Two electrons in a prolate quantum dot

Two electrons in a trap with frequencies 1.5, 1.5 and 1 have the relative Hamiltonian H = p² + ¼[2.25(x² + y²) + z²] + λ/r on ℝ³, in oscillator units, with λ = 4. E₁ ≤ E₂ ≤ … are its triplet levels that are odd in z, with angular momentum 0 about that axis.

Bounds, including ρ, are rounded outwards (lower ones down, upper ones up). Gaps come from the printed numbers.

At λ = 0, the levels (i + ½) + 1.5(j + 1), with i odd and j = 0, 2, …, begin with 3 at (1, 0), 5 at (3, 0), 6 at (1, 2), 7 at (5, 0) and 8 at (3, 2). The tangent 4/r ≥ 6/2.45 − 2r²/2.45³ takes 0.5440 off each squared trap frequency, leaving modes 0.6753 and 1.3061. So E₁ ≥ 4.768 from 2.4490 + 1.5 × 0.6753 + 1 × 1.3061 and E₂ ≥ 6.118 from 2.4490 + 3.5 × 0.6753 + 1 × 1.3061.

Trial functions are rᵏ Y(l, m = 0) exp(−0.3r²), with θ the angle from the z axis and |l| ≤ k ≤ D. H sends rᵏ to [l(l + 1) − k(k + 1)]rᵏ⁻² + λrᵏ⁻¹ + (1.2k + 1.8)rᵏ + (0.2025 − 0.3125 cos²θ)rᵏ⁺², and between l = 1, 3 and 5, cos²θ has diagonal 3/5, 23/45, 59/117 and couplings √(12/175) and √(400/6237).

Levels rise with λ, and if Eₙ₊₁ ≥ ρ, a state with mean η < ρ and variance σ² proves Eₙ ≥ η − σ²/(ρ − η). So start from E₅ ≥ 8, and raise λ while the Ritz value of E₄ (D = 28) stays under that.
λ | Ritz values just below η | η − σ²/(ρ − η) | from here on
2.4 | 4.28, 6.06, 7.05 | 7.946004 − (3.250×10⁻¹⁷)/(8 − 7.946004) | E₄ ≥ 7.946

At λ = 4, take ρ = 7.946. On the lowest three Ritz vectors, each negative eigenvalue μ of H − ρ against (H − ρ)² gives one of Lehmann's lower bounds ρ + 1/μ, from E₃ down. E₁'s gap is relative to its Coulomb shift 2.04.
D | functions | E₃ | E₂ | E₁ | σ² for E₁ | gap | time
4 | 6 | [6.51, 7.84] | [5.06, 6.90] | [4.51, 5.06] | 0.034 | 27% | 8 ms
6 | 12 | [7.57, 7.73] | [6.687, 6.740] | [5.04250, 5.04322] | 0.0020 | 0.035% | 9 ms
8 | 20 | [7.7072, 7.7152] | [6.7231, 6.7268] | [5.042895, 5.042920] | 7.1×10⁻⁵ | 0.0012% | 10 ms
12 | 42 | [7.7148591, 7.7148661] | [6.7261417, 6.7261474] | [5.042911875, 5.042911892] | 4.7×10⁻⁸ | 8.3×10⁻⁷% | 20 ms
For E₁ alone, ρ = 6.118 would have served too. E₁'s trial state has weights 0.9337, 0.0643, 0.0020 in l = 1, 3, 5, and under 0.0001 in each other l.